A particle in a decomino with one partition

· · · · A B
C D E F G ·
H I J · · ·

A to J are unit squares. A wall of zero thickness stands between C and D. Bound the lowest eigenvalue λ of the continuum −∇² in the lettered region, with ψ = 0 on its walls. Which shared edges matter most to the lower bound?

Bounds are rounded outwards (lower ones down, upper ones up). Gaps and losses come from the printed bounds.

Enlarging the region lowers λ, so the enclosing 6×3 box gives λ ≥ π²(1/36 + 1/9) ≥ 1.370. Rounding it into a disc of the same area 10 also lowers it (Faber–Krahn), so λ ≥ 2.4048²π/10 ≥ 1.816. Along a wall-to-wall chord of length ℓ, the kinetic energy is at least π²/ℓ² per unit probability. Summed over the axis-parallel chords through a point, 1/ℓ² is 1/16 + 1/4 = 5/16 in D, E and G; 1/9 + 1/4 = 13/36 in H, I and J; 1/4 + 1/4 = 1/2 in A; 1/16 + 1 = 17/16 in F; 1/4 + 1 = 5/4 in B and C. So λ ≥ 5π²/16 ≥ 3.084.

The inscribed 2×2 rectangle DEIJ gives λ ≤ π²/2 ≤ 4.935. A better trial state mixes the normalized ground states of three rectangles, each extended by zero: u₁ on DEIJ (2×2, level 4.935), u₂ on DEFG (4×1, level 10.49) and u₃ on HIJ (3×1, level 10.97). Where they overlap, (∫uᵢuⱼ, ∫∇uᵢ·∇uⱼ) is (0.360, 1.12) for u₁u₂; (0.486, 1.74) for u₁u₃. These are rounded to the safe side, and ψ = 10u₁ + u₂ + u₃ has ∫ψ² ≥ 118.92 and ∫|∇ψ|² ≤ 572.16, so λ ≤ 4.812.

Hersch's method gives each shared edge its own number p, and adds p∫ψ² over that edge to the energy on one side and −p∫ψ² on the other, which changes nothing in total. Each square then separates into intervals with these Robin coefficients at their ends (∞ at walls), and λ is at least the lowest square's level. The table gives each interval's two coefficients and its ground state, with rounded constants and coordinates measured within the square, and adds up the exact levels, each rounded down.

square | x ends: ground state | y ends: ground state | level ≥
A | (∞, 2.4): sin(2.36x) | (−1.4, ∞): sinh(1.14(1−y)) | 5.58 − 1.31 = 4.27
B | (−2.4, ∞): sinh(2.36(1−x)) | (∞, ∞): sin(πy) | −5.56 + 9.86 = 4.30
C | (∞, ∞): sin(πx) | (−2.4, ∞): sinh(2.36(1−y)) | 9.86 − 5.56 = 4.30
D | (∞, 0.1): sin(1.63x) | (−0.4, ∞): sin(1.26(1−y)) | 2.66 + 1.59 = 4.25
E | (−0.1, 2.3): sin(1.05(1−x) + 0.43) | (0.3, ∞): sin(1.74(1−y)) | 1.09 + 3.03 = 4.12
F | (−2.3, 1.1): cosh(2.32(1−x) + 0.52) | (∞, ∞): sin(πy) | −5.37 + 9.86 = 4.49
G | (−1.1, ∞): sinh(0.553(1−x)) | (∞, 1.4): sin(2.15y) | −0.31 + 4.61 = 4.30
H | (∞, −1.4): sinh(1.14x) | (∞, 2.4): sin(2.36y) | −1.31 + 5.58 = 4.27
I | (1.4, 0): cos(0.967(1−x)) | (∞, 0.4): sin(1.79y) | 0.93 + 3.20 = 4.13
J | (0, ∞): cos(πx/2) | (∞, −0.3): sin(1.35y) | 2.46 + 1.82 = 4.28

Hence λ ≥ 4.12, set by E. Subdividing tightens this. Each row below uses the optimal p on its grid for the lower bound, and Rayleigh–Ritz with piecewise biquadratic functions for the upper one. Graded parts grow as 1:3:5:… from both ends.

parts per side | numbers p | functions | lower | upper | gap/upper | time
1 | 10 | 21 | 4.20 | 4.58 | 8.3% | 7 ms
2 equal | 60 | 121 | 4.29 | 4.51 | 4.9% | 10 ms
4 equal | 280 | 561 | 4.37 | 4.48 | 2.5% | 30 ms
8 equal | 1200 | 2401 | 4.417 | 4.470 | 1.2% | 0.1 s
8 graded | 1200 | 2401 | 4.439 | 4.463 | 0.54% | 0.1 s
16 graded | 4960 | 9921 | 4.4537 | 4.4608 | 0.16% | 0.5 s

The certificate's 4.12 closes 75% of the gap between the chords' 3.084 and the upper bound 4.4608.

The undivided squares give 4.205 with optimal p. Here one edge at a time is held at p = 0, a plain Neumann cut, and the others are re-optimized.

edge | size of its best p | λ ≥ | loss
E–F | 2.37 | 3.811 | 0.394
H–I | 1.43 | 3.868 | 0.337
C–H | 2.42 | 4.012 | 0.193
D–I | 0.42 | 4.041 | 0.164
E–J | 0.33 | 4.118 | 0.087
D–E | 0.10 | 4.199 | 0.006
F–G | 1.14 | 4.203 | 0.002
A–G | 1.43 | 4.204 | 0.001
A–B | 2.42 | 4.204 | 0.001
I–J | 0.01 | 4.205 | <0.001

The largest p, 2.42 at A–B (tied with one other), isn't the most needed: its two squares hold <0.1% of the best trial state, and those of E–F hold 27%.